A wire network of eight cells at flux 1/8 per square

1 · · · 2
3 4 4 5 6
7 8 · · ·

Equal digits mark the unit squares of one cell, and thin wires follow the cells' outlines. With f = 1/8 flux quanta per square, bound the lowest eigenvalue λ of (−i d/ds − a)², where a is the vector potential along a wire and junctions are Kirchhoff. In a superconductor, λ sets the Little–Parks shift of Tc.

Bounds are rounded outwards (lower ones down, upper ones up). Percentages come from the printed bounds.

From the picture's lower left corner, the junctions are at A(0, 2), B(1, 2), C(3, 2), D(4, 2), E(5, 2), F(0, 1), G(1, 1), H(2, 1), I(3, 1), J(4, 1), K(1, 0). A ring of length P whose flux is δ from an integer costs at least (2πδ/P)². Share out each wire's kinetic energy among rings:

cells enclosed | wires | P | flux | level | share | share×level ≥
1 | AB AB′ | 4 | 1/8 | π²/256 | 1/3 | 0.0128
2 | DE DE′ | 4 | 1/8 | π²/256 | 1/2 | 0.0192
5 | CD CI DJ IJ | 4 | 1/8 | π²/256 | 1/3 | 0.0128
6 | DE DJ EJ | 4 | 1/8 | π²/256 | 1/6 | 0.0064
2, 6 | DE′ DJ EJ | 6 | 1/4 | π²/144 | 1/3 | 0.0228
1, 3, 7 | AB′ AF BG FK GK | 8 | 3/8 | 9π²/1024 | 1/3 | 0.0289
2, 5, 6 | CD CI DE′ EJ IJ | 8 | 3/8 | 9π²/1024 | 1/6 | 0.0144
3, 4, 5 | AB AF BC CD DJ FG GH HI IJ | 10 | 1/2 | π²/100 | 1/6 | 0.0164
3, 4, 8 | AB AF BC CI FG GK HI HK | 10 | 1/2 | π²/100 | 1/3 | 0.0328
4, 5, 6 | BC BG CD DE EJ GH HI IJ | 10 | 1/2 | π²/100 | 1/3 | 0.0328
4, 7, 8 | BC BG CI FG FK HI HK | 10 | 1/2 | π²/100 | 1/6 | 0.0164
1, 3, 7, 8 | AB′ AF BG FK GH HK | 10 | 1/2 | π²/100 | 1/6 | 0.0164

No wire's shares may exceed 1 in all, and each wire collects share×level from every ring through it. The phase θ is for later.

wire | cells beside it | ℓ | θ = 2πf∫x dy | share used | cost per probability
AB | 1, 3 | 1 | 0 | 5/6 | 0.0128 + 0.0164 + 0.0328 = 0.0620
AB′ | 1 | 3 | −π/4 | 5/6 | 0.0128 + 0.0289 + 0.0164 = 0.0581
AF | 3 | 1 | 0 | 1 | 0.0289 + 0.0164 + 0.0328 + 0.0164 = 0.0945
BC | 4 | 2 | 0 | 1 | 0.0164 + 0.0328 + 0.0328 + 0.0164 = 0.0984
BG | 3, 4 | 1 | −π/4 | 1 | 0.0289 + 0.0328 + 0.0164 + 0.0164 = 0.0945
CD | 5 | 1 | 0 | 1 | 0.0128 + 0.0144 + 0.0164 + 0.0328 = 0.0764
CI | 4, 5 | 1 | −3π/4 | 1 | 0.0128 + 0.0144 + 0.0328 + 0.0164 = 0.0764
DE | 2, 6 | 1 | 0 | 1 | 0.0192 + 0.0064 + 0.0328 = 0.0584
DE′ | 2 | 3 | −π/4 | 1 | 0.0192 + 0.0228 + 0.0144 = 0.0564
DJ | 5, 6 | 1 | −π | 1 | 0.0128 + 0.0064 + 0.0228 + 0.0164 = 0.0584
EJ | 6 | 2 | −5π/4 | 1 | 0.0064 + 0.0228 + 0.0144 + 0.0328 = 0.0764
FG | 3, 7 | 1 | 0 | 2/3 | 0.0164 + 0.0328 + 0.0164 = 0.0656
FK | 7 | 2 | 0 | 2/3 | 0.0289 + 0.0164 + 0.0164 = 0.0617
GH | 4, 8 | 1 | 0 | 2/3 | 0.0164 + 0.0328 + 0.0164 = 0.0656
GK | 7, 8 | 1 | −π/4 | 2/3 | 0.0289 + 0.0328 = 0.0617
HI | 4 | 1 | 0 | 1 | 0.0164 + 0.0328 + 0.0328 + 0.0164 = 0.0984
HK | 8 | 2 | −π/2 | 2/3 | 0.0328 + 0.0164 + 0.0164 = 0.0656
IJ | 5 | 1 | 0 | 1 | 0.0128 + 0.0144 + 0.0164 + 0.0328 = 0.0764

The cheapest wire bounds the whole, so λ ≥ 0.0564, set by DE′. From above, London's trial state has constant modulus. If its phase winds (0, 0, 0, 0, 0, 0, 0, 0) times around the cells, its loop currents 2πj obey Kirchhoff's equations, with lengths as resistances and winding − flux as the source:

4j₁ − j₃ = −1/8
4j₂ − j₆ = −1/8
−j₁ + 4j₃ − j₄ − j₇ = −1/8
−j₃ + 6j₄ − j₅ − j₈ = −1/4
−j₄ + 4j₅ − j₆ = −1/8
−j₂ − j₅ + 4j₆ = −1/8
−j₃ + 4j₇ − j₈ = −1/8
−j₄ − j₇ + 4j₈ = −1/8

Thus j ≈ (−0.0514, −0.0460, −0.0805, −0.0772, −0.0653, −0.0591, −0.0683, −0.0676), and Σj×(right side) ≈ 0.07408. Times 4π², over the total length 26, this gives λ ≤ 0.1125. The windings (0, 0, 0, 1, 0, 0, 0, 0) give the next-lowest value, 0.1735.

Solving on each wire gives an exact count. The levels below k² number Σ⌊kℓ/π⌋ plus the negative pivots of the Hermitian matrix with diagonal Σ cot kℓ and off-diagonals −Σexp(iθ)/sin kℓ.

Here every kℓ is below π, so only the pivots count.

k | pivots, A to K | count
0.329 | 6.52, 5.32, 6.65, 8.01, 2.85, 4.92, 6.65, 5.71, 5.17, 0.347, 0.0078 | 0
0.3291 | 6.52, 5.32, 6.65, 8.00, 2.85, 4.92, 6.65, 5.71, 5.17, 0.345, −0.0011 | 1

The count gives 0.108241 ≤ λ ≤ 0.108307. The rings reach 52% of that upper bound, and London's exceeds it by 3.9%.

The three methods at this and other fields:

flux f | rings' bound, best shares | λ | London's bound | windings
1/16 | 0.0161 | 0.0279 to 0.0280 | 0.0282 | (0, 0, 0, 0, 0, 0, 0, 0)
1/8 | 0.0584 | 0.108241 to 0.108307 | 0.113 | (0, 0, 0, 0, 0, 0, 0, 0)
3/16 | 0.101 | 0.182 to 0.183 | 0.197 | (0, 0, 0, 1, 0, 0, 0, 0)
1/4 | 0.152 | 0.263 to 0.264 | 0.277 | (0, 0, 0, 1, 0, 0, 0, 0)
3/8 | 0.0986 | 0.349 to 0.350 | 0.458 | (0, 0, 0, 1, 0, 1, 1, 0)
1/2 | 0.154 | 0.387 to 0.388 | 0.499 | (0, 0, 1, 1, 0, 1, 0, 1)